Beyond T2 with three-electron density matrices: PNO with N–O at 2 Å, (6e, 6o)

The model geometry is linear, with these bond lengths in Å: N–O 1.18; P–N 1.52. From there N–O is set to 2 Å, the pieces moving rigidly. H is the Coulomb Hamiltonian of 6 electrons in the 6 natural orbitals of a ¹A₁ CASSCF/cc-pVDZ solution, with 12 inner orbitals (8 a₁, 2 b₁, 2 b₂) kept full. This finite model is defined by its integrals in double precision, and its lower bounds say nothing about the continuum.

Orbitals (C2v labels; main atomic weights; outer means beyond the valence shells):
1 (b₁), 2 (b₂): O 2pπ
3 (a₁): mainly s (σ); O 2s 75%, N 2p 13%
4 (a₁): O 2pσ
5 (b₁), 6 (b₂): outer O pπ

The determinant Φ with occupations |222000⟩ lies at −469.8239 hartree. E is H's lowest singlet eigenvalue, in millihartree (mEh) from there, and −E will be called the correlation energy. How much of the gap that the two-electron conditions leave do the four three-electron conditions close, and which of them matter?

Energy bounds are rounded outwards (lower ones down, upper ones up). The gaps and percentages that follow come from the printed numbers.

⟨H⟩ is linear in the one- and two-electron density matrices (the moments), so its minimum under conditions that every state obeys is a lower bound, here certified in interval arithmetic. The minimizing moments are called the optimum. With annihilators a, occupations n = a†a and their total N, ⟨B†B⟩ ≥ 0 for any linear combination B of monomials aa (D), a†a† (Q) or a†a (G). For aaa (T1) or a†aa (T2), the three-electron terms cancel in ⟨B†B + BB†⟩ ≥ 0. The moments are spin-invariant, and obey the sum rules ⟨X(N − 6)⟩ = ⟨XS_z⟩ = 0 for X = 1 or a†a.

Full CI (55 ¹A₁ functions) gives a state Ψ with the leading weights |222000⟩ 0.975, |220200⟩ 0.0050, |112011⟩ 0.0048, |121110⟩ 0.0033, |211101⟩ 0.0033, |022020⟩ 0.0027. Ψ proves E ≤ −65.4669 and is numerically exact, so a lower bound's gap to that is its own slack. With two-electron moments alone:
conditions | E ≥ | gap | gap over −E | seconds
DQG | −68.06 | 2.5931 | 4.0% | 0.08
DQG+T1 | −66.366 | 0.8991 | 1.4% | 0.2
DQG+T1+T2 | −65.5656 | 0.0987 | 0.15% | 0.4

T1 and T2 each ask only that a sum of two squares be positive. With three-electron moments as further unknowns, each square can be held positive alone: ⟨B†B⟩ ≥ 0 for B of type aaa (D3) and a†a†a† (Q3), which add up to T1, and a†aa (E3) and a†a†a (F3), which add up to T2. The sum rules, now also with X = a†a†aa, tie the 20 electron triples to the 15 pairs. The unknowns grow from 120 to 835, and the new conditions are matrices of these sizes, by spatial symmetry.
operators | a₁ | a₂ | b₁ | b₂
D3, Q3, spin 1/2 | 18 | 16 | 18 | 18
D3, Q3, spin 3/2 | 4 | 8 | 4 | 4
E3, F3, spin 1/2 | 56 | 48 | 56 | 56
E3, F3, spin 3/2 | 22 | 24 | 22 | 22

Each line below adds some of them to DQG+T1+T2. An eigenvalue is the least value of a condition's mean square over B with coefficients of norm 1, and the last column has those below −10⁻⁵ of the conditions left out, at the optimum found. That optimum is uncertified. Its three-electron moments do not enter ⟨H⟩ and need not be unique, so one violated inequality can sometimes be mended at no cost, even where the whole condition cannot.
added | E ≥ | gap over −E | share of the DQG+T1+T2 gap closed | seconds | eigenvalues
D3 and Q3 | −65.5656 | 0.15% | 0% | 1.5 | E3 −0.00083, F3 −0.00088
E3 | −65.4758 | 0.014% | 91% | 1.8 | Q3 −0.00002, F3 −0.00004
F3 | −65.4762 | 0.014% | 91% | 2.0 | D3 −0.00001, E3 −0.00003
E3 and F3 | −65.4680 | 0.0017% | 99% | 2.4 | –
all four | −65.4680 | 0.0017% | 99% | 2.3 | –

With D3 and Q3, the optimum violates F3, for example on orbitals 1, 2 [O 2pπ], 3 [mainly s (σ)], 4 [O 2pσ] and 5, 6 [outer O pπ]. Take B₁ = a†₃↑a†₄↑a₃↓, B₂ = a†₂↑a†₃↑a₆↓ and B₃ = a†₁↑a†₃↑a₅↓.
rounded mean of | Ψ | optimum
B₁†B₁ = (1−n₃↑)n₃↓(1−n₄↑) = n₃↓ − n₃↑n₃↓ − n₃↓n₄↑ + n₃↑n₃↓n₄↑ | 0.000453 | 0.000446
B₂†B₂ = (1−n₂↑)(1−n₃↑)n₆↓ | 0.000067 | 0.000039
B₃†B₃ = (1−n₁↑)(1−n₃↑)n₅↓ | 0.000067 | 0.000039
B₁†B₂ = (1−n₃↑)a†₂↑a†₃↓a₆↓a₄↑ | 0.000108 | 0.000104
B₁†B₃ = (1−n₃↑)a†₁↑a†₃↓a₅↓a₄↑ | −0.000108 | −0.000104
B₂†B₃ = −(1−n₃↑)a†₁↑a†₆↓a₅↓a₂↑ | −0.000012 | 0.000012
For B = B₁ − 2B₂ + 2B₃, the last column gives ⟨B†B⟩ = 0.000446 + 4×0.000039 + 4×0.000039 − 4×0.000104 − 4×0.000104 − 8×0.000012 = −0.000170, against 0.000221 in Ψ. T2 lets this pass, because the optimum's ⟨BB†⟩ is about 7.7, which makes up for it. Imposing this 3×3 block alone gains next to nothing.

The optima can be compared with Ψ. In this selection, n with no arrow counts both spins, and S is an orbital's spin.
rounded mean of | Ψ | all four | DQG+T1+T2 | DQG
n₁, n₂, n₃ | 1.983 | 1.983 | 1.983 | 1.981
n₄ | 0.024 | 0.024 | 0.024 | 0.027
n₅, n₆ | 0.014 | 0.014 | 0.014 | 0.015
a†₄↑a†₄↓a₃↓a₃↑ | −0.071 | −0.071 | −0.071 | −0.079
a†₅↑a†₅↓a₁↓a₁↑ | −0.052 | −0.052 | −0.052 | −0.053
a†₄↑a†₄↓a₁↓a₁↑ | −0.040 | −0.040 | −0.040 | −0.039
S₁·S₅ | −0.005 | −0.005 | −0.005 | −0.005

So −65.4680 ≤ E ≤ −65.4669. The three-electron conditions divide the gap by about 0.0987/0.0011 = 90, for 5.8 times the run time.